Testing six moments of three qubits

X, Y, Z are Pauli matrices. Does any state have these means?
  (a) ⟨X₂⟩ = 0.9, ⟨X₁Z₂⟩ = 0.4, ⟨Y₂Y₃⟩ = 0.6, ⟨Y₁Y₂X₃⟩ = 0, ⟨Z₁X₂X₃⟩ = 0.4, ⟨Z₁Z₂Z₃⟩ = 0
  (b) ⟨X₂⟩ = −0.8, ⟨X₁Z₂⟩ = −0.3, ⟨Y₂Y₃⟩ = −0.6, ⟨Y₁Y₂X₃⟩ = −0.5, ⟨Z₁X₂X₃⟩ = 0.6, ⟨Z₁Z₂Z₃⟩ = 0.4
  (c) ⟨X₂⟩ = −0.4, ⟨X₁Z₂⟩ = 0.7, ⟨Y₂Y₃⟩ = 0.5, ⟨Y₁Y₂X₃⟩ = 0.6, ⟨Z₁X₂X₃⟩ = 0.5, ⟨Z₁Z₂Z₃⟩ = −0.6
  (d) ⟨X₂⟩ = −0.4, ⟨X₁Z₂⟩ = −0.4, ⟨Y₂Y₃⟩ = −0.2, ⟨Y₁Y₂X₃⟩ = 1, ⟨Z₁X₂X₃⟩ = −0.6, ⟨Z₁Z₂Z₃⟩ = −0.5

(a) For A = x₁·iY₁X₂ + x₂·iZ₁Y₂ + x₃·Z₂X₃ + x₄·Z₃ + x₅·X₂Z₃ with real x, every state has ⟨A†A⟩ = xᵀMx ≥ 0. Here Mᵢⱼ is the real part of ⟨Oᵢ†Oⱼ⟩, for the operators O in A:
  M₁₁ = 1; M₁₂ = −⟨X₁Z₂⟩; M₁₃ = −⟨Y₁Y₂X₃⟩; M₁₄ = 0; M₁₅ = 0
  M₂₂ = 1; M₂₃ = ⟨Z₁X₂X₃⟩; M₂₄ = 0; M₂₅ = −⟨Z₁Z₂Z₃⟩
  M₃₃ = 1; M₃₄ = 0; M₃₅ = ⟨Y₂Y₃⟩
  M₄₄ = 1; M₄₅ = ⟨X₂⟩
  M₅₅ = 1
With the given numbers, M = [[1, −0.4, 0, 0, 0], [−0.4, 1, 0.4, 0, 0], [0, 0.4, 1, 0, 0.6], [0, 0, 0, 1, 0.9], [0, 0, 0.6, 0.9, 1]]. No principal 2 × 2 minor is negative. Completing squares,
  10xᵀMx = (2/5)(5x₁ − 2x₂)² + (1/10)(10x₄ + 9x₅)² + (1/190)(60x₃ + 19x₅)² + (2/105)(21x₂ + 10x₃)² − (4330/399)x₃².

The squared forms are independent, so a negative coefficient makes xᵀMx negative for some x, and no state has these means. For example, A = iZ₁Y₂ − Z₂X₃ − 2Z₃ + 2X₂Z₃ demands 10 − 2⟨Z₁X₂X₃⟩ − 4⟨Z₁Z₂Z₃⟩ − 4⟨Y₂Y₃⟩ − 8⟨X₂⟩ ≥ 0, but 10 − 2·0.4 − 4·0.6 − 8·0.9 = −0.4.

(b) With the given numbers, M = [[1, 0.3, 0.5, 0, 0], [0.3, 1, 0.6, 0, −0.4], [0.5, 0.6, 1, 0, −0.6], [0, 0, 0, 1, −0.8], [0, −0.4, −0.6, −0.8, 1]]. Completing squares,
  10xᵀMx = (2/5)(5x₄ − 4x₅)² + (2/45)(−10x₂ − 15x₃ + 9x₅)² + (1/10)(10x₁ + 3x₂ + 5x₃)² + (1/37710)(419x₂ − 195x₃)² − (1470/419)x₃².

No state has these means: A = iY₁X₂ − 2Z₂X₃ − 2Z₃ − 2X₂Z₃ demands 13 + 4⟨Y₁Y₂X₃⟩ + 8⟨Y₂Y₃⟩ + 8⟨X₂⟩ ≥ 0, but 13 + 4·(−0.5) + 8·(−0.6) + 8·(−0.8) = −0.2.

(c) With the given numbers, M = [[1, −0.7, −0.6, 0, 0], [−0.7, 1, 0.5, 0, 0.6], [−0.6, 0.5, 1, 0, 0.5], [0, 0, 0, 1, −0.4], [0, 0.6, 0.5, −0.4, 1]]. Completing squares,
  10xᵀMx = (2/5)(5x₄ − 2x₅)² + (1/10)(10x₁ − 7x₂ − 6x₃)² + (1/160)(4x₂ + 32x₃ + 25x₅)² + (1/320)(40x₂ + 43x₅)² − (411/320)x₅².

No state has these means: A = 2iY₁X₂ + 2iZ₁Y₂ + Z₂X₃ − Z₃ − 2X₂Z₃ demands 14 − 8⟨X₁Z₂⟩ − 4⟨Y₁Y₂X₃⟩ + 4⟨Z₁X₂X₃⟩ + 8⟨Z₁Z₂Z₃⟩ − 4⟨Y₂Y₃⟩ + 4⟨X₂⟩ ≥ 0, but 14 − 8·0.7 − 4·0.6 + 4·0.5 + 8·(−0.6) − 4·0.5 + 4·(−0.4) = −0.4.

(d) With the given numbers, M = [[1, 0.4, −1, 0, 0], [0.4, 1, −0.6, 0, 0.5], [−1, −0.6, 1, 0, −0.2], [0, 0, 0, 1, −0.4], [0, 0.5, −0.2, −0.4, 1]]. Completing squares,
  10xᵀMx = (2/5)(5x₄ − 2x₅)² + (2/5)(5x₁ + 2x₂ − 5x₃)² + (1/210)(42x₂ − 10x₃ + 25x₅)² + (17/14070)(−10x₃ + 67x₅)² − (40/67)x₃².

No state has these means: A = 3iY₁X₂ + iZ₁Y₂ + 4Z₂X₃ demands 26 − 6⟨X₁Z₂⟩ − 24⟨Y₁Y₂X₃⟩ + 8⟨Z₁X₂X₃⟩ ≥ 0, but 26 − 6·(−0.4) − 24 + 8·(−0.6) = −0.4.